Cutting Schlenk's hydrocarbon into fragments: lower bounds in the Hubbard model

The molecule is C₃₂H₂₄, with the SMILES c1ccc([C](c2ccccc2)c2cccc([C](c3ccccc3)c3ccccc3)c2)cc1. Its 32 carbons, numbered in that order, have one π orbital each, and the 36 bonds are 1–2–…–11, 12–13–…–23, 24–25–26–27–28–29, 31–32, 1–32, 4–31, 5–12, 6–11, 12–30, 16–30, 17–24, 18–23 and 24–29. The Hamiltonian is H = −t Σ hᵢⱼ + U Σ nᵢ↑nᵢ↓, where hᵢⱼ = Σσ (c†ᵢσ cⱼσ + h.c.) hops along a bond. Here t = 1 and U = 8, so energies are in units of t.

We bound E₀, the lowest energy of this finite lattice model with 32 π electrons, using interacting pieces of at most six atoms.

Bounds are rounded outwards (lower ones down, upper ones up). Gaps and percentages come from the printed numbers.

From above, the best determinant found, with Sᶻ = 1, gives −8.818 and a matrix-product state of bond dimension 300 gives E₀ ≤ −11.462, with a hopping energy of −21.9. For a lower bound, put xᵢ = nᵢ − 1 and qᵢ = xᵢ²/2. Since Σxᵢ = 0, the on-site terms equal 8Σqᵢ. If H is cut into pieces, E₀ is at least the sum of their lowest eigenvalues, each taken over all electron numbers N and spins S (Anderson's bound).

Start with the bonds. Each term is shared equally among those of the 36 pieces that contain it. Like pieces share a row.

piece | how many | N, S | energy ≥
−h₁₂ + 4(q₁ + q₂) | 18 | 2, 0 | −0.8285
−h₃₄ + 4q₃ + (8/3)q₄ | 12 | 2, 0 | −0.9368
−h₄₅ + (8/3)(q₄ + q₅) | 6 | 2, 0 | −1.0704

So E₀ ≥ −18×0.8285 − 12×0.9368 − 6×1.0704 = −32.5770. The pieces' ground states disagree: ⟨q₄⟩ is 0.090 in {3, 4} but 0.111 in {4, 5} (the symmetry-averaged trial state has 0.049). Moving a little of a term to the piece where it contributes the higher energy raises the sum.

The next table tunes the shares, then adds a free-electron piece that spans the whole graph (its minimum is −Σ|one-electron levels|), and then lets overlapping pieces trade terms Sᵢ·Sⱼ, xᵢxⱼ and longer hops that cancel in the sum. A linking piece is a bond that those rings miss, with its neighbours if that makes at most six.

pieces | how many | atoms in each | equal | tuned | free piece | trades | gap/hopping energy | seconds
bonds | 36 | 2 | −32.58 | −32.34 | −29.27 | −29.27 | 81% | 2.1
stars (an atom and its neighbours) | 32 | 3–4 | −18.48 | −14.69 | −14.69 | −14.38 | 13% | 5.4
connected triples | 48 | 3 | −19.98 | −16.70 | −16.70 | −16.65 | 24% | 7.6
hexagons with linking pieces | 11 | 6 | −14.75 | −12.68 | −12.68 | −12.37 | 4.1% | 32
connected sets of four | 74 | 4 | −19.35 | −13.82 | −13.82 | −13.34 | 8.6% | 21
bonds with all their neighbours | 36 | 4–6 | −17.49 | −13.29 | −13.29 | −12.86 | 6.4% | 31

For the hexagons with linking pieces, the three steps remove 63%, 0% and 9% of the equal shares' gap.

Here is a whole certificate on the hexagons with linking pieces, with the shares from the column “tuned” rounded. Copies are images under the symmetries of H. A piece's slack is its mean in the symmetry-averaged trial state less its bound.

piece | copies | N, S | energy ≥ | slack
−(h₁₂ + h₁,₃₂ + h₂₃ + h₃₁,₃₂) − 0.45(h₃₄ + h₄,₃₁) + 8(q₁ + q₂ + q₃₂) + 7.25(q₃ + q₃₁) − 0.45q₄ | 4 | 5, 1/2 or 7, 1/2 | −1.752 | 0.065
−0.55(h₃₄ + h₄,₃₁) − 0.7h₄₅ − 0.15(h₅₆ + h₅,₁₂) + 0.75(q₃ + q₃₁) + 8.45q₄ + 2.65q₅ | 4 | tie, 5 to 7 electrons | −0.711 | 0.148
−0.15(h₄₅ + h₅₆) − 0.7h₅,₁₂ − 0.5h₁₂,₁₃ − 0.55h₁₂,₃₀ + 2.7q₅ + 7.35q₁₂ + 0.65q₁₃ + q₃₀ | 2 | tie, 5 to 7 electrons | −0.731 | 0.144
−0.5(h₁₂,₁₃ + h₁₅,₁₆) − 0.45(h₁₂,₃₀ + h₁₆,₃₀) − (h₁₃,₁₄ + h₁₄,₁₅) + 0.65(q₁₂ + q₁₆) + 7.35(q₁₃ + q₁₅) + 8q₁₄ + 6q₃₀ | 1 | 6, 0 | −1.418 | 0.131

So E₀ ≥ −4×1.752 − 4×0.711 − 2×0.731 − 1.418 = −12.732. The slacks of all copies add up to 1.271, which is this certificate's gap up to rounding, and 47% of that lies in the piece on {3, 4, 5, 6, 12, 31} and its images. The best entry in the table of all the cuts gives −12.37 ≤ E₀ ≤ −11.462.